Certifying the spin gap of a Möbius ladder with 6 rungs in the Hubbard model

The 12 sites have one orbital each, and the 18 bonds are 1–2–…–12, 1–7, 1–12, 2–8, 3–9, 4–10, 5–11 and 6–12. The Hamiltonian is H = −t Σ hᵢⱼ + U Σ nᵢ↑nᵢ↓, where hᵢⱼ = Σσ (c†ᵢσ cⱼσ + h.c.) hops along a bond. Here t = 1 and U = 2, so energies are in units of t.

For eight electrons in this finite lattice model, E(S) is the lowest energy with total spin S. Which spin lies lowest, and by how much?

Bounds are rounded outwards (lower ones down, upper ones up). Gaps and ratios come from the rounded numbers.

The one-electron levels are −3, −2 (twice), −0.732 (twice), 0 (twice), 1 (three times) and 2.732 (twice), so eight free electrons leave an open shell, with two in the two orbitals at −0.732. The table has the first four of the five possible spins.

S | multiplets | free electrons | E(S) ≤ (Lanczos vector)
0 | 70,785 | −15.46 | −13.290
1 | 113,256 | −15.46 | −13.373
2 | 51,480 | −13.46 | −11.965
3 | 9,009 | −11.46 | −10.483

The trial states suggest Δ = E(0) − E(1) ≈ 0.083, but a positive lower bound on Δ needs a lower bound on E(0) above −13.373. We minimize ⟨H⟩ over moments for which ⟨A†B⟩ is a positive semidefinite matrix, and verify the dual solution in interval arithmetic. The sector enters as ⟨A†Z⟩ = 0 for Z = Σnᵢ − 8 and the total Sᶻ − S and S⁺, which annihilate a multiplet's top state. Moments are averaged over the 24 permutations of the sites that preserve H. Rung 0 draws A and B from 1, cᵢσ, nᵢ, nᵢ↑nᵢ↓, cᵢ↑cᵢ↓ and the spins Sᵢ, and each later rung adds a family, all together with adjoints, spin-rotated images and i ↔ j.

rung | added | moments | seconds | E(0) ≥ | E(1) ≥ | Δ ≥ | Δ ≤
0 | – | 38 and 63 | 0.08 | −15.465 | −15.465 | −2.092 | 2.175
1 | nᵢ↓cᵢ↑ on the 12 sites | 50 and 87 | 0.1 | −14.190 | −13.854 | −0.817 | 0.564
2 | Sᶻᵢcⱼ↑ + S⁻ᵢcⱼ↓ on the 18 bonds | 113 and 217 | 0.4 | −13.774 | −13.621 | −0.401 | 0.331
3 | Sᶻᵢcₖ↑ + S⁻ᵢcₖ↓ on the 24 pairs i, k two bonds apart | 263 and 543 | 2.0 | −13.581 | −13.535 | −0.208 | 0.245
4 | c†ⱼ↓cᵢ↑cᵢ↓ on the 18 bonds | 412 and 853 | 4.4 | −13.573 | −13.524 | −0.200 | 0.234
5 | nᵢcⱼ↑ on the 18 bonds | 601 and 1234 | 14 | −13.536 | −13.479 | −0.163 | 0.189
6 | c†ᵢσ cⱼσ′ and cᵢσ cⱼσ′ on the 18 bonds | 669 and 1399 | 13 | −13.534 | −13.476 | −0.161 | 0.186

No rung proves Δ > 0: the last leaves 0.244 between the bounds on E(0), which is 2.9 times the expected gap. The differences of each rung's two lower bounds, −0.336, −0.153, −0.046, −0.049, −0.057 and −0.058 from rung 1 on, are only estimates, and rungs 1, 2, 3, 4, 5 and 6 have the sign opposite to the trial states'.

Fixing Sᶻ = 0 alone could never prove this order, since the triplet has such a component too. At rung 6 the bound with no condition on the spin is −13.537, against −13.534 for S = 0.

Some uncertified moments at rung 6, beside the symmetry-averaged trial states', are:

moment | S = 0, optimum | S = 0, trial | S = 1, optimum | S = 1, trial
⟨Sᶻ₁⟩ | 0.000 | 0.000 | 0.083 | 0.083
⟨h₁₂⟩ | 0.920 | 0.924 | 0.920 | 0.929
⟨h₁₇⟩ | 0.660 | 0.656 | 0.660 | 0.655
electrons per orbital at −2.000 | 1.932 | 1.952 | 1.931 | 1.957
electrons per orbital at −0.732 | 0.989 | 0.982 | 0.987 | 0.990
electrons per orbital at 0.000 | 0.068 | 0.036 | 0.066 | 0.030
electrons per orbital at 1.000 | 0.010 | 0.022 | 0.012 | 0.017

For other values of U the first rungs give these lower bounds on Δ.

U | E(1) ≤ | E(0) ≤ | difference | rung 1 | rung 2 | rung 3 | rung 4 | rung 5 | rung 6
−8 | −31.981 | −36.531 | −4.550 | −5.967 | −5.767 | −5.708 | −5.572 | −5.039 | −5.036
−2 | −18.408 | −18.948 | −0.540 | −1.322 | −1.163 | −0.995 | −0.954 | −0.763 | −0.757
1 | −14.319 | −14.260 | 0.059 | −0.411 | −0.190 | −0.079 | −0.076 | −0.056 | −0.055
4 | −11.989 | −11.900 | 0.089 | −1.479 | −0.753 | −0.469 | −0.459 | −0.405 | −0.400
8 | −10.519 | −10.442 | 0.077 | −2.204 | −1.135 | −0.813 | −0.808 | −0.737 | −0.729
16 | −9.467 | −9.399 | 0.068 | −2.666 | −1.389 | −1.059 | −1.054 | −0.977 | −0.969